Bose–Bose mixture on the chain at filling 1/2 + 1/2

Each site of the infinite chain holds any number of bosons a and b, with n = n_a + n_b. A site has 2 neighbours.
H = −Σ_⟨ij⟩ K_ij + Σ u_i, with K_ij = a_i†a_j + ¼b_i†b_j + h.c. and u = 5n_a(n_a − 1) + 5n_b(n_b − 1) + 5n_a n_b.
Bound e, the lowest energy per site at mean density ⟨n_a⟩ = 1/2 and ⟨n_b⟩ = 1/2.

Bounds and percentage ranges are rounded outwards (lower ends down, upper ends up). Gaps and other percentages come from the printed numbers.

Anderson's bound writes H as a sum of overlapping cluster Hamiltonians h, each at least its lowest level. A chemical potential handles the density: replacing u by v = u − 0.1n_a − n_b shifts e by −0.55. Each h conserves N = Σ n, so small N can be diagonalized (levels at or near the minimum are rounded down, to certified floors). For the tail of large N, h is bounded by a sum of one-site floors, since K_ij ≤ κ_i + κ_j with κ = n_a + ¼n_b, and minimizing over the composition gives u ≥ (15/4)n² − 5n. Of the coefficients of n_a and n_b, the lower is used for n.
A bond has h = −K₁₂ + ½(v₁ + v₂). On |a, b⟩, |ab, 0⟩ (symmetrized) it is [−0.55, −5/4; −5/4, 1.95]. For N = 0…3 the lowest levels, with their (N_a, N_b), are 0, −1.05 (1, 0), −1.0678 (1, 1), 0.39 (1, 2). For whole n the floor is 1.875n² − 3.55n ≥ 3n − 5.6 on each end, so h ≥ 3N − 11.2, which is at least 0.8 from N = 4 on. So e ≥ 0.55 − 1.0678 ≥ −0.518.

For the star of bonds around a site, let h be 0.75u − 1.47n_a − 1.72n_b at the centre, plus the mean of 0.25u + 0.1n_a − 0.18n_b − K over its 2 neighbours. For N = 0…6 the lowest levels, with their (N_a, N_b), are 0, −1.748 (1, 0), −1.966 (2, 0), −1.9755 (1, 2), −1.562 (2, 2), −0.927 (2, 3), 0.328 (3, 3). For whole n the floor is 2.8125n² − 6.22n ≥ 2n − 5.4075 on the centre and 0.46875n² − 1.075n ≥ 2n − 5.00625 on each of 2 tips, so h ≥ 2N − 15.42, which is at least −1.42 from N = 7 on. The stars add up to H with u replaced by u − 1.37n_a − 1.9n_b, so e ≥ 1.635 − 1.9755 ≥ −0.341.

Trial states bound e from above. The best Gutzwiller product of one-site states that was found has probabilities P(0), P(1), … ≈ 0.051, 0.899, 0.050, <0.001, … with |⟨a⟩| = 0.38 and |⟨b⟩| = 0.31. From its unrounded amplitudes, on-site energy 0.297 and hopping −0.331 give e ≤ −0.034. Products of clusters of 2 sites, holding 1/2 of the bonds, give −0.147. Matrix-product states of bond dimension 2, 4, 8 and 12 give −0.148, −0.264, −0.267 and −0.268.

In the table, a cluster's bonds first have equal weights within a class, each with its share of its ends. Then each u, n_a, n_b and bond gets its own weight. The chemical potential is optimized for every entry. Sectors up to the listed N are certified one by one, on symmetric states, which hold the lowest level by Perron–Frobenius. An asterisk means that the tail's floor is reached, so a higher N could do better. Gaps from the reweighted bounds to −0.268 are relative to T = 0.521, the size of the hopping energy in the matrix-product state.
clusters | sites | N ≤ | states in the largest sector | e ≥ (equal) | e ≥ (reweighted) | gap | seconds
bonds | 2 | 18 | 50 | −0.518 | −0.518 | 48% | 0.7
stars | 3 | 7 | 78 | −0.361 | −0.341 | 14% | 0.3
4 consecutive sites | 4 | 10 | 1568 | −0.337 | −0.303 | 6.7% | 3
5 consecutive sites | 5 | 12 | 22100 | −0.317 | −0.286* | 3.5% | 34

For the 5 consecutive sites, leaving the weights of n, of u or of the bonds unoptimized gives −0.303, −0.309 or −0.304. With all weights free, also making equivalent sites agree on every P(n) up to n = 4 gives −0.284. Thus −0.284 ≤ e ≤ −0.268, and the Gutzwiller bound is too high by 44% to 48% of T.

With the hopping scaled by s, using reweighted 4 consecutive sites:
s | e ≥ | Gutzwiller e ≤
1/4 | −0.019 (limited by the tail) | 0.000
1/2 | −0.075 | 0.000
3/4 | −0.169 | 0.000
5/4 | −0.471 | −0.150
3/2 | −0.668 | −0.313
2 | −1.123 | −0.716
As e is concave in s, the true hopping energy at s = 1 is at least (−0.668 + 0.268)/0.5 = −0.8 and at most (−0.268 + 0.169)/0.25 = −0.396.